An off-centre donor in a flat parabolic dot

The confinement has ω_x = 0.25 and ω_y = 0.25. In effective atomic units and without spin, H = ½p² + 0.03125(x − 1)² + 0.03125y² − 1/r. Enclose E, the lowest level with even parity under y → −y, in the 2D continuum.

Bounds, including intermediate ones, are rounded outwards (lower ones down, upper ones up), and each ε up to which W ≥ 0 is proved is rounded down. Gaps and percentages come from the printed numbers.

Expanded, H = H₀ − 1/r with H₀ = ½p² + 0.03125r² − 0.0625x + 0.03125. Its normal modes have Ω = 0.25 along x; Ω = 0.25 along y. So its spectrum in the sector starts at E₀ = 0.25.

Dropping the harmonic terms leaves the Coulomb level n = 1/2, so E ≥ −2. Giving 0.498p² to the attraction puts its level n = 1/2 at −2/0.996. Then H₀ − 0.498p² starts at 0.25·√0.004 ≥ 0.015. Together, E ≥ −1.994. From above, the trial function e^(−λr) with n, abs(m) = 1/2, 0 has ⟨H⟩ = 0.5λ² − 2λ + 0.03125 + (3/64)/λ², and λ = 2 gives E ≤ −1.957.

To prove E ≥ ε, show that H − ε has no negative eigenvalue. For a share t of the kinetic energy, write H − ε = [t(p² + λ²)/2 − 1/r] + W. The bracket is diagonal in the Sturmians, which are Coulomb functions with the common exponent λ and ⟨1/r⟩ = 1. Its entries are tλn − 1, with n = radial nodes + |m| + ½, so only the first few are negative. If W ≥ 0, then W ≥ WP(PWP)⁻¹PW for any projector P (Aronszajn), and with P on a few Sturmians that leaves a finite matrix. For one function φ, with w = ⟨s, Wφ⟩ on each Sturmian s, the determinant changes sign, so that one negative eigenvalue is lifted, if ⟨φ, Wφ⟩ + Σw²/(tλn − 1) < 0. Sturmians left out of a table have w = 0.

Take t = 0.99, λ = 2 and ε = −1.958. Then H₀ − 0.495p² starts at 0.25·√0.01 ≥ 0.025000. That is at least ε + tλ²/2 = 0.022, so W ≥ 0. For the single Sturmian φ with n, abs(m) = 1/2, 0,
  Wφ = [0.01/r − 0.01075 + 0.03125r² − 0.0625x]φ.
The table has each operator's element between s and φ at λ = 1. By scaling, w is their sum with the weights −0.01075/2 = −0.005375, 0.03125/2³ ≈ 0.0039063 and −0.0625/2² = −0.015625, plus 0.01 for s = φ.
s (n, abs(m)) | overlap | r² | x | w | tλn − 1 | w²/(tλn − 1)
1/2, 0 | 1/2 | 3/4 | 0 | 0.01024 | −0.01 | −0.01049
3/2, 0 | −1/2 | −9/4 | 0 | −0.006102 | 1.97 | 1.9e-5
3/2, 1 | 0 | 0 | 3/4 | −0.01172 | 1.97 | 7.0e-5
5/2, 0 | 0 | 9/4 | 0 | 0.008789 | 3.95 | 2.0e-5
5/2, 1 | 0 | 0 | −√3/4 | 0.006766 | 3.95 | 1.2e-5
7/2, 0 | 0 | −3/4 | 0 | −0.002930 | 5.93 | 1.4e-6
The last column and ⟨φ, Wφ⟩ = 0.01024 add up to −1.3e-4 < 0. That lifts the bracket's only negative entry, so E ≥ −1.958.

Now P takes all Sturmians with n ≤ N. The upper bound is Rayleigh–Ritz's in the same shells, with its own λ, and both are checked in interval arithmetic.
N | functions | λ | t | lower | upper | gap/binding | seconds, given λ
1/2 | 1 | 2 | 0.99 | −1.957508 | −1.95703 | 2.2e-4 | 0.02
3/2 | 3 | 1.8 | 0.99997 | −1.9574803 | −1.957443 | 1.7e-5 | 0.02
5/2 | 6 | 2 | 0.99 | −1.95747785 | −1.9574751 | 1.2e-6 | 0.01
9/2 | 15 | 2 | 0.99 | −1.9574777492 | −1.9574777455 | 1.7e-9 | 0.01
The binding energy obeys 2.2074777455 ≤ E₀ − E ≤ 2.2074777492, and relative gaps use its lower end. The earlier lower bounds fall short of the best upper one by 1.9% (free atom), 1.7% (shared kinetic energy) and 0.024% (one-function projection). For a host like CdTe (mass 0.1, permittivity 10) the energy unit is 27.2 meV, so this level lies about 60.0 meV below E₀.

Perturbation theory from −2 adds 11/256 at first order, and −1.516e-4 (|m| = 0) and −3.204e-4 (|m| = 1) at second order. Its total, −1.9575033, is below the best lower bound by 0.0012% of the binding energy.

At N = 3/2 and λ = 1.8, a small t leaves more Sturmians with tλn < 1, and a large t makes W ≥ 0 fail sooner:
t | 1/(tλ) | W ≥ 0 is proved up to ε = | lower
0.1 | 5.56 | 0.075 | none found
0.2 | 2.78 | −0.101 | none found
0.5 | 1.11 | −0.634 | −1.957551
0.99997 | 0.556 | −1.619 | −1.9574803
0.99998 | 0.556 | −1.619 | −1.9574803

The best Ritz function's moments (uncertified), with the first trial's in brackets, are ⟨1/r⟩ ≈ 4.02 (4.00), ⟨x²⟩ ≈ 0.183 (0.188), ⟨y²⟩ ≈ 0.183 (0.188) and ⟨x⟩ ≈ 0.00969 (0). The weights of abs(m) = 0 and 1 are 0.99986 and 1.4e-4.

Other levels, bounded the same way:
sector | level | lower | upper | level − E ≥ | ≤
odd in y | 1 | −0.0069 | −0.0068 | 1.9505 | 1.9507

Varying the offset, which leaves E₀ the same:
offset | binding at least | at most
0.1 | 2.2381 | 2.2382
0.6 | 2.2272 | 2.2273
1 | 2.2074 | 2.2075
1.3 | 2.1861 | 2.1862